Ground-state energy of a 6:2:1 mixture of vortices with Z = 1, 2 and 6 in 2 dimensions

Classical vortices of the species P, Q and R, with charges Z = 1, 2 and 6, fill a plane in the proportions 6:2:1. The pair energy is −Z_i Z_j ln r. A rigid background of charge density −1 neutralizes them, so a formula unit takes the area 16. Bound E₀, the infimum of the energy per formula unit P₆Q₂R over all periodic arrangements, with any cell.

Bounds are rounded outwards (lower ones down, upper ones up). Gaps and other differences come from the printed bounds.

Spread each charge over a disc of radius a. That can only lower the repulsions, and the smeared system's field energy is nonnegative. Undoing the self-energy and the change in the background's attraction leaves (Z²/2)(ln a − 1/4) − πZa²/4 per particle (Onsager, Lieb and Narnhofer). With one radius for all, the best area is ΣZ²/ΣZ = 50/16, so a = 0.9974 and E₀ ≥ −18.82 (bounds use the unrounded a). It's better to let each cover just the background that it neutralizes, which gives Z²(½ ln a − 3/8):
species | a | bound per particle | number
P | 0.56419 | −0.661183 | 6
Q | 0.79788 | −1.951583 | 2
R | 1.3820 | −7.676734 | 1
The sum is E₀ ≥ −15.5470.

Neutral crystals can coexist as thick slabs, and their energies add. The table gives Ewald energies per particle. It has the pure crystals and the best compounds tried (overall or for this composition), whose free parameters are tuned within a range.
formula | structure type | if unmixed | change | value, at most
P | triangular | – | – | −0.6605587
Q | triangular | – | – | −1.9490876
R | triangular | – | – | −7.6542784
PR | checkerboard | −4.1574186 | −0.0049 | −4.1623158
PR₂ | snub square | −5.3230385 | −0.0032 | −5.3262306
PR₂ | double rows (b/a = 3.73) | −5.3230385 | −0.0030 | −5.3260283
Q₂R | double rows (b/a = 2.75) | −3.8508179 | −0.0014 | −3.8521886
The lowest combination with the right composition is 5 P + 2 Q + PR, with E ≤ −15.52560. Here PR is p4mm with a = 2.646, P at (0, 0), R at (1/2, 1/2). This state is 0.02140 above the better smearing bound. Overlaps account (from unrounded values) for 1.8% (P–P), 1.9% (P–R), 2.9% (Q–Q) and 6.0% (R–R), and field energy for the rest.

More generally, replace each pair energy by a smooth h_ij(r) that is no larger. If the matrix of Fourier transforms ĥ_ij(k) is positive semidefinite, the sum of h over all pairs and self-pairs is a sum of squares over k, so keeping k = 0 alone gives E₀ ≥ [Σ n_i n_j ∫(h_ij − v_ij)/16 − Σ n_i h_ii(0)]/2, where n = 6, 2, 1 and v_ij is the true pair energy. A semidefinite program takes h_ij as a Gaussian-smoothed pair energy plus a polynomial in r² times a Gaussian, and interval arithmetic verifies it. Its dual is the relaxed optimum, a set of neighbour shells (uncertified, and counted only above 0.02 neighbours) that no crystal need have. The uniform discs aren't among these functions, which is why a low degree can do worse. The table has the nearest shell of the pairs with R. Gaps are relative to ΣZ² = 50, the coupling of a formula unit.
method | R around P | R around Q | R around R | lower bound | gap | seconds (per Gaussian width)
one radius | – | – | – | −18.82 | 6.6% | –
own radii | – | – | – | −15.5470 | 0.043% | –
degree 3 | – | 474 at 3.27 | – | −15.792 | 0.53% | 0.4
degree 7 | 1.36 at 1.89 | 1.5 at 2.14 | – | −15.5457 | 0.040% | 0.6
degree 15 | 1.25 at 1.88 | 1.3 at 2.11 | 0.16 at 2.69 | −15.53384 | 0.016% | 1.3
degree 25 | 1.3 at 1.88 | 1.04 at 2.11 | 0.37 at 2.69 | −15.53363 | 0.016% | 2.9
So −15.53363 ≤ E₀ ≤ −15.52560. For comparison, P has 6 P around P at 1.07; Q has 6 Q around Q at 1.52; PR has 4 P around P at 2.65, 4 R around P at 1.87 and 4 R around R at 2.65.

Do the species mix? For one species with Z = 1 at density 1, the same method proves an energy ε of at least −0.66055872 per particle. By scaling, a fully separated state, whatever its crystals, has E ≥ Σ n Z²(ε + ¼ ln Z) ≥ −15.51581, and the pure crystals above give E ≤ −15.51580. The combination above is lower, so mixing saves between 0.00979 and 0.01783 per formula unit.